A few dressed operators in place of all of T1 and T2: 6 electrons in 5 orbitals of the anion C[N-]C=O with its N–C3 bond stretched to 2.75 Å

The anion C₂H₄NO⁻ (SMILES C[N-]C=O, with its heavy atoms numbered from the left), with its N–C3 bond stretched from 1.30 to 2.75 Å. Its heavy atoms lie in the xy plane. Bond lengths in Å: C3–O 1.25. We keep 6 electrons in 5 localized RHF/6-31G* orbitals, and freeze the other 26. Filled in the mean field: 1 = πz(C3–O), 2 = sp(C3), 3 = pz(N). Empty: 4 = p(N), 5 = πz*(C3–O).

H = Σ h_pq E_pq + ½ Σ (pq|rs)(E_pq E_rs − δ_qr E_ps), where E_pq = a_p†a_q + b_p†b_q, and a and b annihilate up and down electrons. Our bounds are for this finite model, defined by these rounded integrals, with h_pq = h_qp, (pq|rs) = (qp|rs) = (rs|pq) and all others zero. All energies are in millihartree.
h11 = −1822, h22 = −1953, h33 = −1650, h44 = −1694, h55 = −1608, h13 = −3, h15 = −79, h24 = 30, h35 = −3
(11|11) = 601, (11|22) = 336, (11|33) = 150, (11|44) = 193, (11|55) = 499, (22|22) = 575, (22|33) = 257, (22|44) = 323, (22|55) = 460, (33|33) = 651, (33|44) = 566, (33|55) = 175, (44|44) = 618, (44|55) = 231, (55|55) = 557
(12|12) = 14, (14|14) = 2, (15|15) = 137, (23|23) = 3, (24|24) = 74, (25|25) = 56, (34|34) = 30, (35|35) = 1, (45|45) = 7
(11|13) = −3, (11|15) = −110, (11|24) = −63, (11|35) = 7, (22|13) = 2, (22|15) = 89, (22|24) = −103, (22|35) = 5, (33|13) = −1, (33|15) = 18, (33|24) = 102, (33|35) = −16, (44|13) = −1, (44|15) = 26, (44|24) = 91, (44|35) = −11, (55|15) = 22, (55|24) = −97, (55|35) = 8
(12|14) = −4, (12|23) = 1, (12|25) = 27, (12|45) = −9, (13|15) = 3, (13|24) = −1, (14|25) = −8, (14|45) = 2, (15|24) = −24, (23|25) = 3, (23|34) = 9, (23|45) = −1, (24|35) = −5, (25|34) = 1, (25|45) = −18, (34|45) = −1

Can we bound the energy E of the lowest singlet to within 0.7 with a few well-chosen sums of cubic operators? The variational 2-RDM (two-electron reduced density matrix) lower bound, or bootstrap, is a semidefinite program. Its unknowns are the one- and two-body moments (expectation values), and it minimizes ⟨H⟩ under conditions that the true state meets. The moments that it finds, the minimizer, need not be those of any state. They can be taken real, and averaged over spin rotations and the changes of orbitals' signs that leave H unchanged. We start with the sum rules ⟨N⟩ = 6, ⟨E_pq N⟩ = 6⟨E_pq⟩ and ⟨S²⟩ = 0, and with ⟨O†O⟩ ≥ 0 for every O that removes two electrons (the P condition), adds two (Q) or moves one (G). The three-index conditions T1 and T2 are large, so we impose them only on a few chosen operators, such as eigenvectors of their matrices at the current minimizer. Each can give a separate inequality, or a row of a small matrix, which covers their combinations too. At each step we try further conditions, shortlist them by their results, and from that list keep the cheapest that meets the target, or else the cheapest that gains at least half as much as the best.

For orbital 1, say, α1 = a1†a1, β1 = b1†b1, α1′ = 1 − α1, n1 = E11, m1 = 2 − n1, S1 is its spin, and z1 and d1 project on zero and double occupation. A configuration lists the number of electrons in each orbital. The upper bound comes from a trial state, here the lowest singlet eigenvector, at −6124.61. Its main configurations, with their weights rounded down, are 22200 92.6%, 02202 2.4%, 22020 2.2%, 20220 0.54%, 11211 0.46%, 21210 0.41%. Numbers are computed in floating point unless they are called proved. Proved bounds are rounded outwards. Unproved energies and gains can be off by 1 in their last digit, as we round them so that they add up. Working uses the printed numbers, an expectation value given without working uses the unrounded moments, and a 0 may be a small number rounded.

Step 1. P, Q and G give −6135.83, which leaves a gap of 11.22. We show a few of the moments, rounded, in units of 10⁻⁴. We mostly pick ones that differ a lot from the trial state's, or that a test below depends on.
moment | meaning | trial state | minimizer
m2 | holes in sp(C3) | 314 | 975
n4 | electrons in p(N) | 708 | 1422
m2m3 | holes in sp(C3) times holes in pz(N) | 26 | 712
m2n4 | holes in sp(C3) times electrons in p(N) | 362 | 1515
n4n5 | electrons in p(N) times electrons in πz*(C3–O) | 122 | 1087
E42 | an electron from sp(C3) to p(N) | 909 | 1428
E42² | a pair from sp(C3) to p(N) | −1498 | −2905
Against the trial state, the minimizer changes the terms of H that move no electrons by +20.0. Among the others, it saves most on moving an electron from sp(C3) to p(N) (−13.4), then a pair from sp(C3) to p(N) (−10.4).
With K = n4 + n5 electrons excited, ⟨K(K − 1)⟩/⟨K⟩ would be 1 for double excitations alone. It is 1.01 in the trial state and 1.53 in the minimizer, whose excitations come in larger bunches.

Erdahl's T1 condition is ⟨O†O + OO†⟩ ≥ 0 for any sum O of products of three annihilators. The three-body terms cancel. T2 is like T1, but for products of a creator followed by two annihilators.
We count one eigenvector for each spin multiplet, and mark the quartets with a star. T1's lowest eigenvalues are −226, −192, −177, −157, −116, −77, −31. T2's lowest eigenvalues are −332, −318, −306, −276, −244, −215, −199. The lowest eigenvector of T2 begins 0.39 a4†a4b2 + 0.36 b4†b4b2 − 0.32 b5†b5b2 + 0.30 a2†b2a2 + 0.25 a3†a3b2. These terms carry 54% of its weight, and on their own give ⟨O†O + OO†⟩ = 257, so the small terms are what makes it negative.

To find the numbered tests, we scan thousands of simple three-index inequalities at the minimizer, and pick a few that it breaks, favouring short ones with a large estimated gain.

(1) This tests the amplitude for moving a pair from sp(C3) to p(N) with the T2 operators u = b2†a3a4, v = b5†a3a5 and w = b4†a2a3, writing (u,v) for ⟨u†v + vu†⟩.
(u,u) = ⟨β2′α3α4 + β2α3′α4′⟩ = ⟨½ m3 − ¼ m2m3 + ¼ m2n4 − ¼ m3n4 + ⅓ S2·S3 + ⅓ S2·S4 + ⅓ S3·S4⟩ = ½(856) − ¼(712) + ¼(1515) − ¼(1549) + ⅓(−87) + ⅓(−271) + ⅓(−6) ≈ 120
(v,v) = ⟨α3α5β5′ + α3′α5′β5⟩ = ⟨½ n5 − d5 + ⅔ S3·S5⟩ = ½(1082) − 378 + ⅔(−193) ≈ 34
(w,w) = ⟨α2α3β4′ + α2′α3′β4⟩ = ⟨1 − ½ m2 − ½ m3 − ½ n4 + ¼ m2m3 + ¼ m2n4 + ¼ m3n4 + ⅓ S2·S3 + ⅓ S2·S4 + ⅓ S3·S4⟩ = 10000 − ½(975) − ½(856) − ½(1422) + ¼(712) + ¼(1515) + ¼(1549) + ⅓(−87) + ⅓(−271) + ⅓(−6) ≈ 9196
(u,v) = ⟨−a4†b5†b2a5⟩ = ⟨−⅙ E42n5 − ⅓ E52E45⟩ = −⅙(155) − ⅓(240) ≈ −106
(u,w) = ⟨a4†b4†b2a2⟩ = ⟨½ E42²⟩ = ½(−2905) = −1452.5
(v,w) = ⟨a5†b4†b5a2⟩ = ⟨⅙ E42n5 + ⅓ E52E45⟩ = ⅙(155) + ⅓(240) ≈ 106
For O = 9u + 5v + w, (O,O) = 81(120) + 25(34) + 9196 + 90(−106) + 18(−1452.5) + 10(106) = −14859, which is impossible. The trial state gives 1654.

T2′ extends T2 by letting each of its two squares add its own single annihilators, on any of the same orbitals, to O. Three sets in braces give the orbitals for each of O's three factors. Eigenvectors halfway to the trial state are taken at the mean of its moments and the minimizer's. Hastings's perturbative operators are [T, a_p] for empty p and [T†, a_p] for filled p, where T = ½ Σ (pi|qj) E_pi E_qj/(ε_i + ε_j − ε_p − ε_q), over filled i, j and empty p, q, has the double excitations of first-order perturbation theory, and ε is the diagonal of the Fock matrix.
A condition's cost is its number of Lagrange multipliers: one for an equation or inequality, and r(r + 1)/2 for each spin block with r rows, which makes 1000 for P, Q and G. Its gain is the rise in the bound when we add it and solve again.
To search for good orbitals for a type of condition, we estimate the gains of many choices, solve with up to three of the most promising, and list the best. Other candidates may just take the orbitals of a numbered test. In all we solve with 14 conditions, and list 12.
condition | cost | gain
5 lowest T1 eigenvectors as separate inequalities | 5 | 3.82
5 lowest T2 eigenvectors as separate inequalities | 5 | 2.27
(1) with any coefficients | 6 | 2.54
5 lowest T1 eigenvectors as one matrix | 15 | 4.34
5 lowest T1 eigenvectors halfway to the trial state as one matrix | 15 | 4.96
5 lowest T2 eigenvectors as one matrix | 15 | 3.26
5 lowest T2 eigenvectors halfway to the trial state as one matrix | 15 | 4.46
8 lowest T1 eigenvectors as one matrix | 36 | 4.52
10 lowest T2 eigenvectors as one matrix | 39 | 3.99
T2 on {2}†{2,4}{3,5} | 46 | 0.91
T2′ on the commutators [H, a_p] | 120 | 0.00
T2′ on the perturbative operators | 120 | 0.00
We keep the 5 lowest T1 eigenvectors as separate inequalities, and the gap falls to 7.40.

Step 2.
moment | meaning | trial state | minimizer
m2 | holes in sp(C3) | 314 | 673
n4 | electrons in p(N) | 708 | 1291
m3n4 | holes in pz(N) times electrons in p(N) | 964 | 1623
E42 | an electron from sp(C3) to p(N) | 909 | 1256
E42² | a pair from sp(C3) to p(N) | −1498 | −2404
⟨K(K − 1)⟩/⟨K⟩ is 1.41, against 1.01 in the trial state.

T1's lowest eigenvalues are −104, −94, −91, −75, −69, −53, −29. T2's lowest eigenvalues are −200, −189, −164, −149, −145, −126, −124. The lowest eigenvector of T2 begins 0.49 a4†b4a4 + 0.37 a3†b4a3 + 0.37 b3†b4b3 − 0.28 b2†b4b2 − 0.27 a2†b4a2. These terms carry 67% of its weight, and on their own give ⟨O†O + OO†⟩ = 605.

(2) This tests the amplitude for moving a pair from sp(C3) to p(N) with the T2 operators u = b2†a3a4 and v = b4†a2a3.
(u,u) = ⟨β2′α3α4 + β2α3′α4′⟩ = ⟨½ m3 − ¼ m2m3 + ¼ m2n4 − ¼ m3n4 + ⅓ S2·S3 + ⅓ S2·S4 + ⅓ S3·S4⟩ = ½(856) − ¼(396) + ¼(982) − ¼(1623) + ⅓(−72) + ⅓(−147) + ⅓(−29) ≈ 86
(v,v) = ⟨α2α3β4′ + α2′α3′β4⟩ = ⟨1 − ½ m2 − ½ m3 − ½ n4 + ¼ m2m3 + ¼ m2n4 + ¼ m3n4 + ⅓ S2·S3 + ⅓ S2·S4 + ⅓ S3·S4⟩ = 10000 − ½(673) − ½(856) − ½(1291) + ¼(396) + ¼(982) + ¼(1623) + ⅓(−72) + ⅓(−147) + ⅓(−29) ≈ 9258
(u,v) = ⟨a4†b4†b2a2⟩ = ⟨½ E42²⟩ = ½(−2404) = −1202
For O = 9u + v, (O,O) = 81(86) + 9258 + 18(−1202) = −5412, which is impossible. The trial state gives 1727.

Braces limit O to some orbitals.
We solve with 12 conditions, and list 10.
condition | cost | gain
lowest T2 eigenvector | 1 | 1.17
(2) with any coefficients | 3 | 0.46
5 lowest T1 eigenvectors as separate inequalities | 5 | 0.75
5 lowest T2 eigenvectors as separate inequalities | 5 | 1.36
10 lowest T2 eigenvectors as separate inequalities | 10 | 1.38
5 lowest T1 eigenvectors as one matrix | 15 | 1.02
5 lowest T1 eigenvectors halfway to the trial state as one matrix | 15 | 1.17
5 lowest T2 eigenvectors as one matrix | 15 | 1.69
T1 on {2,3,4} | 37 | 0.60
5 lowest T1 eigenvectors in one matrix with those kept | 55 | 1.39
We keep the lowest T2 eigenvector, and the gap falls to 6.23.

Step 3.
moment | meaning | trial state | minimizer
m2 | holes in sp(C3) | 314 | 603
n4 | electrons in p(N) | 708 | 1112
m2n4 | holes in sp(C3) times electrons in p(N) | 362 | 844
m2n5 | holes in sp(C3) times electrons in πz*(C3–O) | 252 | 652
E42 | an electron from sp(C3) to p(N) | 909 | 1070
⟨K(K − 1)⟩/⟨K⟩ is 1.29, against 1.01 in the trial state.

T1's lowest eigenvalues are −77, −68, −57, −52, −47, −25, −15. T2's lowest eigenvalues are −120, −107, −103, −93, −91, −84*, −75. The lowest eigenvector of T2 begins 0.36 a3†b5a2 − 0.32 a5†b5a2 − 0.25 b5†b5b2 + 0.23 a2†b2a2 + 0.21 a3†b4a3. These terms carry 39% of its weight, and on their own give ⟨O†O + OO†⟩ = 987.

(3) This tests the amplitude for moving an electron from sp(C3) to p(N) with the T1 operators u = a1b1a5, v = a2b2a5 and w = a2b4a5.
(u,u) = ⟨α1β1α5 + α1′β1′α5′⟩ = ⟨½ n5 + z1 − ½ m1n5⟩ = ½(900) + 262 − ½(1251) = 86.5
(v,v) = ⟨α2β2α5 + α2′β2′α5′⟩ = ⟨½ n5 + z2 − ½ m2n5⟩ = ½(900) + 176 − ½(652) = 300
(w,w) = ⟨α2β4α5 + α2′β4′α5′⟩ = ⟨½ m2 − ¼ m2n4 − ¼ m2n5 + ¼ n4n5 − ⅓ S2·S4 + ⅓ S2·S5 − ⅓ S4·S5⟩ = ½(603) − ¼(844) − ¼(652) + ¼(524) − ⅓(−194) + ⅓(29) − ⅓(2) ≈ 132
(u,v) = ⟨a2†b2†b1a1⟩ = ⟨½ E21²⟩ = ½(275) = 137.5
(u,w) = ⟨a2†b4†b1a1⟩ = ⟨½ E21E41⟩ = ½(26) = 13
(v,w) = ⟨−b4†b2α2′ + b4†b2α5⟩ = ⟨−½ E42m2 + ⅓ E42n5 + ⅙ E52E45⟩ = −½(−206) + ⅓(288) + ⅙(−47) ≈ 191
For O = u − v + w, (O,O) = 86.5 + 300 + 132 − 2(137.5) + 2(13) − 2(191) = −112.5, which is impossible. The trial state gives 96.

condition | cost | gain
lowest T1 eigenvector | 1 | 0.16
5 lowest T1 eigenvectors as separate inequalities | 5 | 0.75
5 lowest T2 eigenvectors as separate inequalities | 5 | 0.71
(3) with any coefficients | 6 | 0.11
5 lowest T1 eigenvectors as one matrix | 15 | 1.14
5 lowest T2 eigenvectors as one matrix | 15 | 0.91
5 lowest T2 eigenvectors in one matrix with those kept | 21 | 0.96
10 lowest T2 eigenvectors as one matrix | 39 | 1.38
T1 on {5}{1,2,4}{1,2,4} | 51 | 0.26
5 lowest T1 eigenvectors in one matrix with those kept | 55 | 1.30
T2′ on the commutators [H, a_p] | 120 | 0.00
We keep the 5 lowest T1 eigenvectors as separate inequalities, and the gap falls to 5.48.

Step 4.
moment | meaning | trial state | minimizer
n4 | electrons in p(N) | 708 | 1149
m1m3 | holes in πz(C3–O) times holes in pz(N) | 21 | 311
m1n5 | holes in πz(C3–O) times electrons in πz*(C3–O) | 1110 | 1252
n4n5 | electrons in p(N) times electrons in πz*(C3–O) | 122 | 625
E42 | an electron from sp(C3) to p(N) | 909 | 1030
Against the trial state, the minimizer changes the terms of H that move no electrons by +5.7. Among the others, it saves most on moving an electron from sp(C3) to p(N) (−4.5), then a pair from sp(C3) to p(N) (−2.4), then two electrons from πz(C3–O) and sp(C3) to p(N) and πz*(C3–O) (−1.7).
⟨K(K − 1)⟩/⟨K⟩ is 1.40, against 1.01 in the trial state.

T1's lowest eigenvalues are −66, −58, −53, −48, −42, −35, −33. T2's lowest eigenvalues are −132, −119, −115, −100, −96, −92*, −89. The lowest eigenvector of T2 begins 0.40 a5†a4b3 + 0.26 b5†b4b3 + 0.25 a1†b3a2 + 0.25 b1†b3b2 + 0.23 a1†a4b3. These terms carry 41% of its weight, and on their own give ⟨O†O + OO†⟩ = 8.

(4) This tests the amplitude for moving an electron from πz(C3–O) to pz(N) with the T2 operators u = b3†a1a5 and v = b1†a1a5.
(u,u) = ⟨α1β3′α5 + α1′β3α5′⟩ = ⟨½ m1 − ¼ m1m3 − ¼ m1n5 + ¼ m3n5 + ⅓ S1·S3 + ⅓ S1·S5 + ⅓ S3·S5⟩ = ½(666) − ¼(311) − ¼(1252) + ¼(314) + ⅓(−63) + ⅓(−37) + ⅓(−99) ≈ −46, which is already impossible
(v,v) = ⟨α1β1′α5 + α1′β1α5′⟩ = ⟨½ m1 − z1 + ⅔ S1·S5⟩ = ½(666) − 266 + ⅔(−37) ≈ 42
(u,v) = ⟨b3†b1α1′ − b3†b1α5⟩ = ⟨½ E31m1 − ⅓ E31n5 − ⅙ E51E35⟩ = ½(36) − ⅓(−107) − ⅙(141) ≈ 30
For O = 2u − v, (O,O) = 4(−46) + 42 − 4(30) = −262, which is impossible. The trial state gives 39.

condition | cost | gain
lowest T2 eigenvector | 1 | 0.19
(4) with any coefficients | 3 | 0.17
5 lowest T1 eigenvectors as separate inequalities | 5 | 0.32
5 lowest T2 eigenvectors as separate inequalities | 5 | 0.46
5 lowest T1 eigenvectors as one matrix | 15 | 0.37
5 lowest T2 eigenvectors as one matrix | 15 | 0.67
5 lowest T2 eigenvectors in one matrix with those kept | 21 | 0.96
T2 on {1,3,5}†{1}{5} | 27 | 0.20
9 lowest T1 eigenvectors as one matrix | 45 | 0.64
5 lowest T1 eigenvectors in one matrix with those kept | 120 | 0.98
We keep the 5 lowest T2 eigenvectors as one matrix, and the gap falls to 4.81.

Step 5.
moment | meaning | trial state | minimizer
n4 | electrons in p(N) | 708 | 1097
m2m3 | holes in sp(C3) times holes in pz(N) | 26 | 361
m3n4 | holes in pz(N) times electrons in p(N) | 964 | 1381
S3·S5 | spin correlation of pz(N) and πz*(C3–O) | −19 | −175
E42 | an electron from sp(C3) to p(N) | 909 | 1065
⟨K(K − 1)⟩/⟨K⟩ is 1.34, against 1.01 in the trial state.

T1's lowest eigenvalues are −78, −71, −49, −38, −28, −21. T2's lowest eigenvalues are −112, −100, −93, −88*, −80*, −80, −78. The lowest eigenvector of T2 begins 0.35 b3†b4b3 + 0.32 a4†b4a4 + 0.31 a3†b4a3 − 0.27 a5†a4b3 − 0.25 b2†b4b2. These terms carry 46% of its weight, and on their own give ⟨O†O + OO†⟩ = 1729.

(5) This tests the amplitude for moving a pair from sp(C3) to p(N) with the T2 operators u = b2†a3a4, v = b4†a3a4 and w = b4†a2a3.
(u,u) = ⟨β2′α3α4 + β2α3′α4′⟩ = ⟨½ m3 − ¼ m2m3 + ¼ m2n4 − ¼ m3n4 + ⅓ S2·S3 + ⅓ S2·S4 + ⅓ S3·S4⟩ = 88
(v,v) = ⟨α3α4β4′ + α3′α4′β4⟩ = ⟨½ n4 − d4 + ⅔ S3·S4⟩ = 110
(w,w) = ⟨α2α3β4′ + α2′α3′β4⟩ = ⟨1 − ½ m2 − ½ m3 − ½ n4 + ¼ m2m3 + ¼ m2n4 + ¼ m3n4 + ⅓ S2·S3 + ⅓ S2·S4 + ⅓ S3·S4⟩ = 9333
(u,v) = ⟨b4†b2α3′ − b4†b2α4⟩ = ⟨−½ E42n4 + ⅓ E42m3 − ⅙ E43E32⟩ = 124
(u,w) = ⟨a4†b4†b2a2⟩ = ⟨½ E42²⟩ = −925
(v,w) = ⟨−a4†a2 + a4†a2α3′ + a4†a2β4⟩ = ⟨−½ E42 + ½ E42n4 + ⅙ E42m3 + ⅙ E43E32⟩ = −574
For O = 15u − 9v + w, (O,O) = 225(88) + 81(110) + 9333 − 270(124) + 30(−925) − 18(−574) = −12855, which is impossible. The trial state gives 3459.

We solve with 11 conditions, and list 10.
condition | cost | gain
5 lowest T1 eigenvectors as separate inequalities | 5 | 0.20
5 lowest T2 eigenvectors as separate inequalities | 5 | 0.58
(5) with any coefficients | 6 | 0.22
5 lowest T2 eigenvectors as one matrix | 9 | 0.58
10 lowest T2 eigenvectors as separate inequalities | 10 | 0.74
5 lowest T1 eigenvectors as one matrix | 15 | 0.43
5 lowest T1 eigenvectors halfway to the trial state as one matrix | 15 | 0.47
T2 on {2,4}†{3}{2,4} | 46 | 0.32
5 lowest T2 eigenvectors in one matrix with those kept | 48 | 0.87
5 lowest T1 eigenvectors in one matrix with those kept | 120 | 0.85
We keep the 5 lowest T2 eigenvectors as separate inequalities, and the gap falls to 4.23.

Step 6.
moment | meaning | trial state | minimizer
n4 | electrons in p(N) | 708 | 1029
m1n5 | holes in πz(C3–O) times electrons in πz*(C3–O) | 1110 | 1244
S3·S5 | spin correlation of pz(N) and πz*(C3–O) | −19 | −117
E42 | an electron from sp(C3) to p(N) | 909 | 999
E52² | a pair from sp(C3) to πz*(C3–O) | −1214 | −1373
⟨K(K − 1)⟩/⟨K⟩ is 1.28, against 1.01 in the trial state.

T1's lowest eigenvalues are −44, −38, −36, −28, −24, −9.2, −5.8. T2's lowest eigenvalues are −89, −79, −78, −71*, −69, −63, −61. The lowest eigenvector of T2 begins 0.41 a1†a4b1 − 0.27 a1†b4a1 + 0.26 a1†b3a2 + 0.25 a5†a4b3 + 0.25 a4†b4a4. These terms carry 43% of its weight, and on their own give ⟨O†O + OO†⟩ = 681.

(6) This tests the amplitude for moving a pair from sp(C3) to πz*(C3–O) with the T1 operators u = a1a5b5, v = a1b1a5 and w = a1a2b2.
(u,u) = ⟨α1α5β5 + α1′α5′β5′⟩ = ⟨½ m1 + d5 − ½ m1n5⟩ = ½(663) + 321 − ½(1244) = 30.5
(v,v) = ⟨α1β1α5 + α1′β1′α5′⟩ = ⟨½ n5 + z1 − ½ m1n5⟩ = ½(864) + 267 − ½(1244) = 77
(w,w) = ⟨α1α2β2 + α1′α2′β2′⟩ = ⟨1 − ½ m1 − m2 + z2 + ½ m1m2⟩ = 10000 − ½(663) − 468 + 132 + ½(172) = 9418.5
(u,v) = ⟨b5†b1α1′ − b5†b1α5⟩ = ⟨−½ E51n5 + ½ E51m1⟩ = −½(−125) + ½(−165) = −20
(u,w) = ⟨a5†b5†b2a2⟩ = ⟨½ E52²⟩ = ½(−1373) = −686.5
(v,w) = ⟨−a5†b1†b2a2⟩ = ⟨−½ E12E52⟩ = −½(78) = −39
For O = 14u + 3v + w, (O,O) = 196(30.5) + 9(77) + 9418.5 + 84(−20) + 28(−686.5) + 6(−39) = −5046.5, which is impossible. The trial state gives 409.

We solve with 11 conditions, and list 10.
condition | cost | gain
lowest T1 eigenvector | 1 | 0.12
(6) alone | 1 | 0.13
5 lowest T1 eigenvectors as separate inequalities | 5 | 0.31
5 lowest T2 eigenvectors as separate inequalities | 5 | 0.53
5 lowest T2 eigenvectors as one matrix | 11 | 0.54
5 lowest T1 eigenvectors as one matrix | 15 | 0.43
10 lowest T2 eigenvectors as one matrix | 34 | 0.72
T1 on {1,5}{1,5}{2,4,5} | 58 | 0.11
5 lowest T2 eigenvectors in one matrix with those kept | 97 | 1.01
5 lowest T1 eigenvectors in one matrix with those kept | 120 | 0.98
We keep the 5 lowest T2 eigenvectors as separate inequalities, and the gap falls to 3.70.

We stop here, at our limit of six steps.

These six additions cost 36, and fall short of the target. Leaving out each addition in turn would lose 1.83, 0.00, 0.79, 1.44, 1.01 and 0.53. For comparison, P, Q and G would leave 3.34 with all of T1 at a cost of 875, or 0.15 with all of T2′ at a cost of 10455.

For the conditions that we kept, the Lagrange multipliers write H as a constant plus terms with nonnegative expectation values (a sum-of-squares certificate, too long to print). Rounding them and the trial state, checking in exact arithmetic and rounding the result outwards proves −6128.31 ≤ E ≤ −6124.60.
Evaluating the certificate in the trial state shows where the remaining gap is, rounded so as to add up: 0.20 in P, 0.44 in Q, 1.99 in G, 0.13 in step 1's addition, 0.31 in step 3's addition, 0.33 in step 4's addition, 0.10 in step 5's addition and 0.20 in step 6's addition. The other condition has under 0.01.